N-representability conditions beyond T1 and T2: 5 electrons in 5 orbitals of CrH₂⁺ with its Cr–H3 bond stretched to 2.75 Å

CrH₂⁺, bent to 120°, with its Cr–H3 bond stretched from 1.65 to 2.75 Å. It lies in the xy plane. We keep 5 electrons in 5 atom-centred combinations of ROHF/def2-SVP orbitals of the doublet, and freeze the other 20. They are 1 = dyz(Cr), 2 = sd(Cr→H3), 3 = s(H3), 4 = d(Cr), 5 = d′(Cr).

H = Σ h_pq E_pq + ½ Σ (pq|rs)(E_pq E_rs − δ_qr E_ps), where E_pq = a_p†a_q + b_p†b_q, and a and b annihilate up and down electrons. Our bounds are for this finite model, defined by these rounded integrals, with h_pq = h_qp, (pq|rs) = (qp|rs) = (rs|pq) and all others zero. All energies are in millihartree.
h11 = −3040, h22 = −2262, h33 = −1486, h44 = −3046, h55 = −2848, h23 = −75, h24 = 42, h25 = 248, h34 = −5, h35 = −60, h45 = 25
(11|11) = 806, (11|22) = 494, (11|33) = 201, (11|44) = 744, (11|55) = 704, (22|22) = 393, (22|33) = 217, (22|44) = 501, (22|55) = 468, (33|33) = 616, (33|44) = 198, (33|55) = 198, (44|44) = 822, (44|55) = 683, (55|55) = 677
(12|12) = 18, (14|14) = 34, (15|15) = 16, (23|23) = 6, (24|24) = 14, (25|25) = 28, (35|35) = 1, (45|45) = 31
(11|23) = 4, (11|24) = −12, (11|25) = −77, (11|34) = 1, (11|35) = 22, (11|45) = −13, (22|23) = 7, (22|24) = −5, (22|25) = −45, (22|34) = 1, (22|35) = 10, (22|45) = 3, (33|23) = −3, (33|24) = 2, (33|25) = −10, (33|34) = −1, (33|35) = −2, (33|45) = 1, (44|23) = 3, (44|24) = −15, (44|25) = −78, (44|34) = 1, (44|35) = 21, (44|45) = −5, (55|23) = 3, (55|24) = −9, (55|25) = −73, (55|34) = 1, (55|35) = 21, (55|45) = −6
(12|14) = −4, (12|15) = −4, (13|15) = 1, (14|15) = 3, (23|25) = −1, (24|25) = −2, (24|45) = −2, (25|34) = −1, (25|35) = −4, (25|45) = −4, (34|45) = 2

We want a narrow window on the energy E of the lowest doublet. What should we reach for if even the three-index conditions T1 and T2 aren't enough? The variational 2-RDM (two-electron reduced density matrix) lower bound, or bootstrap, is a semidefinite program. Its unknowns are the one- and two-body moments (expectation values), and it minimizes ⟨H⟩ under conditions that the true state meets. The moments that it finds, the minimizer, need not be those of any state. They can be taken real, and averaged over spin rotations and the changes of orbitals' signs that leave H unchanged. For an open shell, averaging over rotations makes the program smaller but the bound weaker. We start with the sum rules ⟨N⟩ = 5, ⟨E_pq N⟩ = 5⟨E_pq⟩ and ⟨S²⟩ = ¾, and with ⟨O†O⟩ ≥ 0 for every O that removes two electrons (the P condition), adds two (Q) or moves one (G). Once we have added the three-index conditions, we set a target for the gap. At each step we try several further conditions, and keep the cheapest that meets the target, or else the cheapest that gains at least three quarters as much as the best.

For orbital 1, say, n1 = E11, m1 = 2 − n1, q1 = n1 − 1, S1 is its spin, and z1 and s1 project on zero and single occupation. A configuration lists the number of electrons in each orbital. The upper bound comes from a trial state, here the lowest doublet eigenvector, at −8398.071. Its main configurations, with their weights rounded down, are 10121 50.9%, 11111 18.2%, 11120 18.2%, 10112 6.9%, 11021 1.1%, 10220 1.0%. Numbers are computed in floating point unless they are called proved. Proved bounds are rounded outwards. Unproved energies and gains can be off by 1 in their last digit, as we round them so that they add up. Working uses the printed numbers, an expectation value given without working uses the unrounded moments, and a 0 may be a small number rounded.

P, Q and G give −8426.079, which leaves a gap of 28.008. We show a few of the moments, rounded, in units of 10⁻³. We mostly pick ones that differ a lot from the trial state's, or that a test below depends on.
moment | meaning | trial state | minimizer
m4 | holes in d(Cr) | 280 | 763
q2q3 | excess electrons in sd(Cr→H3) times excess electrons in s(H3) | −29 | −122
S2·S3 | spin correlation of sd(Cr→H3) and s(H3) | −176 | −240
S3·S4 | spin correlation of s(H3) and d(Cr) | −31 | −318
S4·S5 | spin correlation of d(Cr) and d′(Cr) | −74 | 112
E32 | an electron from sd(Cr→H3) to s(H3) | 267 | 329
E52 | an electron from sd(Cr→H3) to d′(Cr) | −314 | −204
Against the trial state, the minimizer changes the terms of H that move no electrons by −13.81. Among the others, it saves most on moving an electron from sd(Cr→H3) to s(H3) (−9.91), then an electron from sd(Cr→H3) to d′(Cr) (−4.83).

Erdahl's T1 condition is ⟨O†O + OO†⟩ ≥ 0 for any sum O of products of three annihilators. The three-body terms cancel. T2 is like T1, but for products of a creator followed by two annihilators. The negative eigenvalues of the whole T1 matrix, over spin orbitals, add up to −1441 in those units, with most weight on products of the orbitals 234 (18%), 135 (11%), 244 (9%) and 233 (8%). Those of T2 add up to −5063, led by 3†35 (5%), 3†24 (5%), 3†13 (4%) and 3†34 (4%).

To find the numbered tests, we scan thousands of simple inequalities at the minimizer, and pick a few that it breaks, favouring short ones with a large estimated gain. For contrast, we sometimes add one that it meets.

(1) An odd number of electrons in sd(Cr→H3), s(H3) and d(Cr) leaves a net spin. With Y = q2 + q3 − m4 + 1 and T = S2 + S3 + S4, Y + 2Tz is odd, so its square is at least 1, and averaging over rotations gives 3Y² + 4T² ≥ 3.
⟨Y²⟩ = ⟨3 + 2 q2 + 2 q3 − m4 − s2 − s3 + 2 z4 + 2 q2q3 − 2 q2m4 − 2 q3m4⟩ = 3000 + 2(−413) + 2(5) − 763 − 460 − 927 + 2(26) + 2(−122) − 2(−86) − 2(−62) = 138
⟨T²⟩ = ⟨¾ s2 + ¾ s3 + ¾ s4 + 2 S2·S3 + 2 S2·S4 + 2 S3·S4⟩ = ¾(460) + ¾(927) + ¾(711) + 2(−240) + 2(−61) + 2(−318) = 335.5
⟨3Y² + 4T² − 3⟩ = 3(138) + 4(335.5) − 3000 = −1244, which is impossible. The trial state gives 299.

(2) While s(H3) holds one electron, the other orbitals have spin 0 or 1, to make ½ in all. Then S3·S = ½(S² + S3² − (S − S3)²) is ¾ or −¼. So S3·S ≥ −¼ s3.
⟨S3·S⟩ = ⟨¾ s3 + S1·S3 + S2·S3 + S3·S4 + S3·S5⟩ = ¾(927) + (−412) + (−240) + (−318) + (−354) ≈ −629
⟨¼ s3 + S3·S⟩ = ¼(927) + (−629) ≈ −397, which is impossible. The trial state gives 13.7.

T2′ extends T2 by letting each of its two squares add its own single annihilators, on any of the same orbitals, to O.
Adding all of T1, which costs 875, leaves 9.325. Adding all of T2′ as well, which costs 10455, leaves 1.104.

Step 1. Together they give −8399.175, which leaves a gap of 1.104. We set a target of 0.04. The unit is now 10⁻⁴.
moment | meaning | trial state | minimizer
m4 | holes in d(Cr) | 2801 | 3682
q1 | excess electrons in dyz(Cr) | 0 | 403
s1 | dyz(Cr) singly occupied | 10000 | 9419
E32 | an electron from sd(Cr→H3) to s(H3) | 2667 | 3001
E52 | an electron from sd(Cr→H3) to d′(Cr) | −3135 | −2923
Against the trial state, the minimizer changes the terms of H that move no electrons by +4.84. Among the others, it saves most on moving an electron from sd(Cr→H3) to s(H3) (−4.00).

(3) An odd number of electrons in sd(Cr→H3), s(H3) and d(Cr) leaves a net spin. With Y = q2 + q3 − m4 + 1 and T = S2 + S3 + S4, Y + 2Tz is odd, so 3Y² + 4T² ≥ 3.
⟨Y²⟩ = ⟨3 + 2 q2 + 2 q3 − m4 − s2 − s3 + 2 z4 + 2 q2q3 − 2 q2m4 − 2 q3m4⟩ = 30000 + 2(−4979) + 2(−149) − 3682 − 4296 − 9477 + 2(47) + 2(−383) − 2(−463) − 2(−119) = 2781
⟨T²⟩ = ⟨¾ s2 + ¾ s3 + ¾ s4 + 2 S2·S3 + 2 S2·S4 + 2 S3·S4⟩ = ¾(4296) + ¾(9477) + ¾(3588) + 2(−2133) + 2(−1116) + 2(−425) ≈ 5673
⟨3Y² + 4T² − 3⟩ = 3(2781) + 4(5673) − 30000 = 1035, so it holds. The trial state gives 2991.

We can ask that a few orbitals have a positive reduced density matrix, with only the electron numbers and spins that the other orbitals can complete. Its higher moments are new unknowns, shared with any other condition on those orbitals. Three-positivity is ⟨O†O⟩ ≥ 0 for every O with terms of degree one and three, with the three-body moments as new unknowns.
A condition's cost is its number of Lagrange multipliers: one for an equation or inequality, and r(r + 1)/2 for each spin block with r rows, which makes 1000 for P, Q and G. Its least eigenvalue is that of its matrix at the current minimizer, in the moments' units, with a row for each distinct product of operators. Its gain is the rise in the bound when we add it and solve again. A density matrix has a row for each allowed state. Higher moments are chosen to make the least eigenvalue as large as possible, even where kept conditions share them.
To search for good orbitals for a type and size of condition, we find its least eigenvalue on up to 20 sets, and try those where it is lowest. Other candidates may just take the orbitals of a numbered test.
condition | cost | least eigenvalue | gain
density matrix of {1,4,5} | 103 | −5.1 | 0.230
density matrix of {1,2,4,5} | 750 | −3.0 | 0.507
density matrix of {1,3,4,5} | 750 | −2.5 | 0.312
density matrix of {2,3,4,5} | 750 | −2.7 | 0.986
density matrices of all triples | 1030 | −5.1 | 0.727
three-positivity on {2,3,4,5} | 5732 | −36 | 0.745
We keep the density matrix of {2,3,4,5}, and the gap falls to 0.118.

Step 2. The unit is now 10⁻⁵.
moment | meaning | trial state | minimizer
q1 | excess electrons in dyz(Cr) | 0 | 573
s1 | dyz(Cr) singly occupied | 100000 | 99063
q1q5 | excess electrons in dyz(Cr) times excess electrons in d′(Cr) | 0 | −832
E32 | an electron from sd(Cr→H3) to s(H3) | 26670 | 27247
E51² | a pair from dyz(Cr) to d′(Cr) | 0 | −703

The Brillouin conditions are ⟨[H, E_pq]⟩ = 0, which holds in any eigenstate.
condition | cost | least eigenvalue | gain
Brillouin conditions | 10 | – | 0.000
density matrix of {1,4,5} | 103 | −5.0 | 0.009
density matrix of {1,2,3,4} | 750 | −6.3 | 0.068
density matrix of {1,2,3,5} | 750 | −3.1 | 0.032
density matrix of {1,2,4,5} | 750 | −4.4 | 0.054
three-positivity on {1,2,4,5} | 5732 | −44 | 0.014
three-positivity on {2,3,4,5} | 5732 | 1.1 | 0.000
The last addition has cut the gain of three-positivity on {2,3,4,5} from 0.745 to 0.000. We keep the density matrix of {1,2,3,4}, and the gap falls to 0.050.

Step 3.
moment | meaning | trial state | minimizer
q1 | excess electrons in dyz(Cr) | 0 | 284
s1 | dyz(Cr) singly occupied | 100000 | 99551
q1m4 | excess electrons in dyz(Cr) times holes in d(Cr) | 0 | 354
E32 | an electron from sd(Cr→H3) to s(H3) | 26670 | 27053
E52 | an electron from sd(Cr→H3) to d′(Cr) | −31354 | −31258

condition | cost | least eigenvalue | gain
density matrix of {1,4,5} | 103 | −1.7 | 0.006
density matrix of {1,2,3,5} | 750 | −0.28 | 0.025
density matrix of {1,2,4,5} | 750 | −1.3 | 0.032
density matrix of {1,3,4,5} | 750 | −0.98 | 0.039
three-positivity on {1,3,4,5} | 5732 | −12 | 0.001
We keep the density matrix of {1,3,4,5}, and the gap falls to 0.011.

These three additions cost 2250, and meet the target. Leaving out each addition in turn would lose 0.426, 0.035 and 0.039. With our additions but without T2′, the gap would be 1.981. For the member of the multiplet with Sz = S, which S₊ annihilates, instead of the average over rotations, P, Q, G, T1 and T2′ alone would leave 0.186.

For the conditions that we kept, the Lagrange multipliers write H as a constant plus terms with nonnegative expectation values (a sum-of-squares certificate, too long to print). Rounding them and the trial state, checking in exact arithmetic and rounding the result outwards proves −8398.083 ≤ E ≤ −8398.071.
Evaluating the certificate in the trial state shows where the remaining gap is, rounded so as to add up: 0.001 in Q and 0.010 in all of T2′. The other conditions have under 0.001 each.